Three strictly correlated electrons in a dot of 14 squares

In the continuous plane, the density ρ is constant on unit squares, listed with their lowest corners: A (2,0) 0.25, B (0,1) 0.1, C (1,1) 0.15, D (2,1) 0.3, E (3,1) 0.45, F (4,1) 0.3, G (5,1) 0.15, H (0,2) 0.1, J (2,2) 0.25, K (3,2) 0.3, L (4,2) 0.25, M (1,3) 0.1, P (2,3) 0.15, Q (3,3) 0.15. Pairs at distance d repel with w = 1/√(d² + 1). V is the least mean repulsion of any plan, a joint distribution of the 3 positions with density ρ.

Bounds on V are rounded outwards (lower ones down, upper ones up), and the constant κ is rounded up. Gaps come from the printed numbers.

With ∫rρ = (9.3, 5.95) and ∫r²ρ = 47.60, the mean d² of a pair is at most (47.60 − 121.89/3) = 6.97, which would need a fixed centre of mass. As w is falling and convex in d², V ≥ 1.062.

A plan on cell centres becomes a continuous one, with the same distances, when all particles slide together across their cells. This one gives V ≤ 1.252:
probability | cells | d² | repulsion, rounded
0.15 | AFJ | 5, 4, 5 | 0.408 + 0.447 + 0.408 = 1.263
0.1 | AJL | 4, 8, 4 | 0.447 + 0.333 + 0.447 = 1.227
0.1 | BEK | 9, 10, 1 | 0.316 + 0.302 + 0.707 = 1.325
0.15 | CEQ | 4, 8, 4 | 0.447 + 0.333 + 0.447 = 1.227
0.15 | DFP | 4, 4, 8 | 0.447 + 0.447 + 0.333 = 1.227
0.15 | DGK | 9, 2, 5 | 0.316 + 0.577 + 0.408 = 1.301
0.05 | EHK | 10, 1, 9 | 0.302 + 0.707 + 0.316 = 1.325
0.05 | EHL | 10, 2, 16 | 0.302 + 0.577 + 0.243 = 1.122
0.1 | ELM | 2, 8, 10 | 0.577 + 0.333 + 0.302 = 1.212

For a lower bound, take any plan and round each coordinate up or down at random, independently and without bias, to a mesh of spacing h. That adds a variance of h²/6 on average, so if w″ ≤ κ the repulsion rises by at most κh²/6 for each pair and axis, or κh² in all. Here w″ peaks at d² = 1.5, and κ = 0.203 suffices. Whatever the plan, each cell's weight goes equally to its corners, giving node occupations m. So for any potential u on the nodes, the rounded plan costs at least the mesh bound, Σmu + min(repulsion − Σu), minimized over all their configurations. For h = 1, with an optimal u rounded:
y = 0, x = 2, 3: m = 0.0625, 0.0625; u = 0.161, 0.221
y = 1, x = 0, 1, 2, 3, 4, 5, 6: m = 0.025, 0.0625, 0.175, 0.25, 0.1875, 0.1125, 0.0375; u = 0, 0.15, 0.343, 0.497, 0.374, 0.181, 0
y = 2, x = 0, 1, 2, 3, 4, 5, 6: m = 0.05, 0.0875, 0.175, 0.325, 0.325, 0.175, 0.0375; u = 0.018, 0.196, 0.471, 0.657, 0.518, 0.23, 0.02
y = 3, x = 0, 1, 2, 3, 4, 5: m = 0.025, 0.05, 0.125, 0.2125, 0.175, 0.0625; u = 0, 0.142, 0.326, 0.48, 0.365, 0.174
y = 4, x = 1, 2, 3, 4: m = 0.025, 0.0625, 0.075, 0.0375; u = 0.044, 0.144, 0.204, 0.159
Rounded down, Σmu is 1.0873 and the minimum is 0.0528, with particles at (2, 0), (4, 2) and (2, 3).

Finer meshes, with upper bounds from sliding plans across cells of side h (the best of which stands for V in gap/V), give
h | nodes | mesh bound | κh², rounded up | V ≥ | V ≤ | gap/V | time
1 | 26 | 1.140 | 0.203 | 0.937 | 1.252 | 26% | 0.03 s
1/2 | 80 | 1.177 | 0.051 | 1.126 | 1.205 | 6.6% | 0.09 s
1/3 | 162 | 1.184 | 0.023 | 1.161 | 1.197 | 3.0% | 0.5 s
1/4 | 272 | 1.1865 | 0.0127 | 1.1738 | 1.1935 | 1.7% | 2 s

Averages over the finest plan (uncertified):
one electron in | the others' centre | nearest neighbour
A, around (2.5, 0.5) | (3.3, 2.5) | 2.1
B, around (0.5, 1.5) | (3.7, 2.0) | 2.8
C, around (1.5, 1.5) | (4.0, 2.1) | 2.1
D, around (2.5, 1.5) | (3.7, 2.4) | 1.8
E, around (3.5, 1.5) | (2.8, 2.3) | 1.8
F, around (4.5, 1.5) | (2.4, 2.2) | 1.9
G, around (5.5, 1.5) | (2.7, 2.0) | 2.3
H, around (0.5, 2.5) | (3.7, 2.0) | 2.9
J, around (2.5, 2.5) | (3.6, 1.5) | 1.8
K, around (3.5, 2.5) | (2.8, 1.6) | 1.7
L, around (4.5, 2.5) | (2.4, 1.8) | 1.9
M, around (1.5, 3.5) | (3.6, 1.7) | 2.5
P, around (2.5, 3.5) | (3.3, 1.4) | 2.1
Q, around (3.5, 3.5) | (3.1, 1.5) | 2.0